Two-electron density-matrix bounds for triplet cyanocarbene (HCCN), (6e, 6o)

The model geometry, chosen for the triplet, is linear, with these bond lengths in Å: C1–C2 1.30; C2–N 1.21; C1–H 1.08. H is the Coulomb Hamiltonian of 6 electrons in the 6 natural orbitals of a ³A₂ CASSCF/cc-pVDZ solution, with 7 inner orbitals (7 a₁) kept full. This finite model is defined by its integrals in double precision, and its lower bounds say nothing about the continuum.

Orbitals (C2v labels; main atomic weights):
1 (b₁), 2 (b₂): π(C1–C2, C2–N); C2 2p 49%, N 2p 35%
3 (b₁), 4 (b₂): nonbonding π; C1 2p 63%, N 2p 36%
5 (b₁), 6 (b₂): π*(C1–C2, C2–N); C2 2p 50%, N 2p 29%

The determinant Φ with occupations |221100⟩ and unpaired spins up lies at −130.6308 hartree. E is H's lowest triplet eigenvalue, in millihartree (mEh) from there, and −E will be called the correlation energy. How closely does each positivity condition bound E, and what does it forbid?

Energy bounds are rounded outwards (lower ones down, upper ones up). The gaps and percentages that follow come from the printed numbers, and are rounded down where marked ≥.

⟨H⟩ is linear in the one- and two-electron density matrices (the moments), so its minimum under conditions that every state obeys is a lower bound, here certified in interval arithmetic. The minimizing moments are called the optimum. With annihilators a, occupations n = a†a and their total N, ⟨B†B⟩ ≥ 0 for any linear combination B of monomials aa (D), a†a† (Q) or a†a (G). For aaa (T1) or a†aa (T2), the three-electron terms cancel in ⟨B†B + BB†⟩ ≥ 0. With S_z = S = 1, the sum rules are ⟨X(N↑ − 4)⟩ = ⟨X(N↓ − 2)⟩ = ⟨XS₊⟩ = 0 for X = 1 or a†a. They fix 6 ↑↑, 8 ↑↓ and 1 ↓↓ electron pairs, and 1, 8 and 6 hole pairs. The 498 distinct moments fill blocks of these sizes.
operators | A₁ | A₂ | B₁ | B₂
D, Q, ΔS_z = 0 | 18 | 18 | 0 | 0
D, Q, ΔS_z = ±1 | 6 | 9 | 0 | 0
G, ΔS_z = 0 | 36 | 36 | 0 | 0
G, ΔS_z = ±1 | 18 | 18 | 0 | 0
T1, ΔS_z = ±1/2 | 0 | 0 | 45 | 45
T1, ΔS_z = ±3/2 | 0 | 0 | 10 | 10
T2, ΔS_z = ±1/2 | 0 | 0 | 153 | 153
T2, ΔS_z = ±3/2 | 0 | 0 | 45 | 45

H couples Φ by V = 131 mEh to a function with occupations |121110⟩ that lies Δ = 632 above it, so those two alone reach about Δ/2 − √(V² + Δ²/4) = −26. Full CI (99 ³A₂ functions) gives a state Ψ with the leading weights |221100⟩ 0.891, |121110⟩ 0.027, |211101⟩ 0.027, |111111⟩ 0.013, |021120⟩ 0.0092, |201102⟩ 0.0092 and occupations 1.924, 1.924, 1.004, 1.004, 0.072, 0.072. Ψ proves E ≤ −112.490 and is numerically exact, so a lower bound's gap to that is its own slack. Among cheaper upper bounds, CISD (50 functions) gives −108.1 and CISDT (88 functions) gives −111.10, with excitations counted by orbital occupations.

In the ladder, Pauli caps each spin orbital at one electron. An eigenvalue is the least value of a condition's mean square over B with coefficients of norm 1, and the last column has those below −10⁻⁵ of the next two conditions, at each optimum.
conditions | E ≥ | gap | gap over −E | seconds | eigenvalues
D | −1697 | 1584.51 | 1409% | 0.2 | Q −1.0, G −3.2
D+Pauli | −1676 | 1563.51 | 1390% | 0.2 | Q −1.0, G −3.2
DQ | −415 | 302.51 | 269% | 0.2 | G −0.85, T1 −0.44
DG | −120.80 | 8.31 | 7.4% | 0.4 | Q −0.017, T1 −0.015
DQG | −118.68 | 6.19 | 5.5% | 0.5 | T1 −0.0091, T2 −0.011
DQG+T1 | −115.51 | 3.02 | 2.7% | 0.9 | T2 −0.0026
DQG+T2 | −113.328 | 0.838 | 0.74% | 3.9 | T1 −0.00002
DQG+T1+T2 | −113.328 | 0.838 | 0.74% | 4.2 | –

The D+Pauli optimum violates Q, for example on orbitals 1, 2 [π(C1–C2, C2–N)] and 3, 4 [nonbonding π]. Take B₁ = a†₃↑a†₄↑ and B₂ = a†₁↑a†₂↑.
rounded mean of | Ψ | D+Pauli
B₁†B₁ = (1−n₃↑)(1−n₄↑) = 1 − n₃↑ − n₄↑ + n₃↑n₄↑ | 0.003 | 0.832
B₂†B₂ = (1−n₁↑)(1−n₂↑) = 1 − n₁↑ − n₂↑ + n₁↑n₂↑ | 0.002 | 0.621
B₁†B₂ = a₄↑a₃↑a†₁↑a†₂↑ = a†₁↑a†₂↑a₄↑a₃↑ | −0.001 | 1.558
In the last column the cross term's size exceeds the Cauchy–Schwarz limit √(0.832×0.621) = 0.719. For B = B₁ − B₂, ⟨B†B⟩ = 0.832 + 0.621 − 2×1.558 = −1.663, against 0.007 in Ψ. In all, Q closes 81% of the D+Pauli gap. Imposing this 2×2 block alone gives E ≥ −1513, or 13% of the gain from Q. All of Q on these 4 orbitals gives E ≥ −1024, or 52% of that gain.

The DQ optimum violates G, for example on orbitals 3, 4 [nonbonding π] and 5, 6 [π*(C1–C2, C2–N)]. Take B₁ = a†₅↑a₆↑ and B₂ = a†₃↓a₄↓.
rounded mean of | Ψ | DQ
B₁†B₁ = (1−n₅↑)n₆↑ = n₆↑ − n₅↑n₆↑ | 0.043 | 0.096
B₂†B₂ = (1−n₃↓)n₄↓ = n₄↓ − n₃↓n₄↓ | 0.025 | 0.037
B₁†B₂ = a†₆↑a₅↑a†₃↓a₄↓ = a†₃↓a†₆↑a₅↑a₄↓ | 0.005 | −0.258
In the last column the cross term's size exceeds the Cauchy–Schwarz limit √(0.096×0.037) = 0.060. For B = B₁ + B₂, ⟨B†B⟩ = 0.096 + 0.037 − 2×0.258 = −0.383, against 0.078 in Ψ. In all, G closes 98% of the DQ gap. Imposing this 2×2 block alone gives E ≥ −413, or 0.7% of the gain from G. All of G on these 4 orbitals gives E ≥ −393, or 7.4% of that gain.

The DG optimum violates Q, for example on orbitals 1 [π(C1–C2, C2–N)] and 5 [π*(C1–C2, C2–N)]. For B = a†₁↑a†₅↑, B†B = (1−n₁↑)(1−n₅↑) = 1 − n₁↑ − n₅↑ + n₁↑n₅↑ has the mean 0.001 in Ψ, but −0.003 in that optimum. In all, Q closes 26% of the DG gap. Imposing this inequality alone gives E ≥ −120.55, or 12% of the gain from Q. All of Q on these 2 orbitals gives E ≥ −120.55, or 12% of that gain.

The DQG optimum violates T1, for example on orbitals 1, 2 [π(C1–C2, C2–N)] and 3, 4 [nonbonding π]. Take B₁ = a₄↑a₂↓a₁↓ and B₂ = a₄↓a₄↑a₃↓ (braces are anticommutators).
rounded mean of | Ψ | DQG
{B₁†, B₁} = n₁↓n₂↓n₄↑ + (1−n₁↓)(1−n₂↓)(1−n₄↑) = 1 − n₁↓ − n₂↓ − n₄↑ + n₁↓n₂↓ + n₁↓n₄↑ + n₂↓n₄↑ | 0.9052 | 0.8995
{B₂†, B₂} = n₃↓n₄↑n₄↓ + (1−n₃↓)(1−n₄↑)(1−n₄↓) | 0.0059 | 0.0023
{B₁†, B₂} = −[n₄↑ + (1−n₄↑)]a†₁↓a†₂↓a₄↓a₃↓ = −a†₁↓a†₂↓a₄↓a₃↓ | −0.0611 | −0.0708
In the last column the cross term's size exceeds the Cauchy–Schwarz limit √(0.8995×0.0023) = 0.0455. For B = B₁ + 9B₂, ⟨B†B + BB†⟩ = 0.8995 + 81×0.0023 − 18×0.0708 = −0.1886, against 0.2833 in Ψ. In all, T1 closes 51% of the DQG gap. Imposing this 2×2 block alone gives E ≥ −118.65, or 0.9% of the gain from T1. All of T1 on these 4 orbitals gives E ≥ −118.58, or 3.2% of that gain.

The DQG optimum violates T2, for example on orbitals 1 [π(C1–C2, C2–N)], 3, 4 [nonbonding π] and 6 [π*(C1–C2, C2–N)]. Take B₁ = a†₃↓a₆↑a₄↓ and B₂ = a†₁↓a₄↓a₄↑.
rounded mean of | Ψ | DQG
{B₁†, B₁} = (1−n₃↓)n₄↓n₆↑ + n₃↓(1−n₄↓)(1−n₆↑) = n₃↓ − n₃↓n₄↓ − n₃↓n₆↑ + n₄↓n₆↑ | 0.0332 | 0.0378
{B₂†, B₂} = (1−n₁↓)n₄↑n₄↓ + n₁↓(1−n₄↑)(1−n₄↓) | 0.0070 | 0.0035
{B₁†, B₂} = [n₄↓ + (1−n₄↓)]a†₁↓a†₆↑a₄↑a₃↓ = a†₁↓a†₆↑a₄↑a₃↓ | −0.0125 | −0.0151
In the last column the cross term's size exceeds the Cauchy–Schwarz limit √(0.0378×0.0035) = 0.0115. For B = B₁ + 2B₂, ⟨B†B + BB†⟩ = 0.0378 + 4×0.0035 − 4×0.0151 = −0.0086, against 0.0112 in Ψ. In all, T2 closes 86% of the DQG gap. Imposing this 2×2 block alone gains next to nothing. All of T2 on these 4 orbitals gives E ≥ −118.62, or 1.1% of the gain from T2.

T2 closes 72% of the DQG+T1 gap. Its eigenvalue −0.0026 at that optimum belongs to B = 0.35 a†₅↓a₃↓a₁↓ + 0.25 a†₃↑a₃↓a₁↑ − 0.23 a†₄↑a₃↓a₂↑ + 0.23 n₃↓a₁↓ + 0.21 n₅↑a₁↓ + …

The optima's moments, here and above, are uncertified. In this selection, n with no arrow counts both spins, and S is an orbital's spin.
rounded mean of | Ψ | DQG+T1+T2 | DQG+T1 | DQG | DQ
n₁, n₂ | 1.924 | 1.923 | 1.919 | 1.915 | 1.507
n₃, n₄ | 1.004 | 1.003 | 1.006 | 1.006 | 1.009
n₅, n₆ | 0.072 | 0.073 | 0.075 | 0.079 | 0.484
a†₅↑a†₅↓a₁↓a₁↑ | −0.097 | −0.097 | −0.097 | −0.107 | −0.124
a†₆↑a†₆↓a₁↓a₁↑ | −0.013 | −0.012 | −0.011 | −0.014 | −0.025
S₃·S₄ | 0.235 | 0.234 | 0.231 | 0.229 | 0.047
S₃·S₅ | −0.014 | −0.014 | −0.015 | −0.016 | 0.008

So −113.328 ≤ E ≤ −112.490. CISD provably holds at least 108.1/118.68 ≥ 91.0% of the correlation energy by DQG, and 108.1/113.328 ≥ 95.3% by DQG+T1+T2.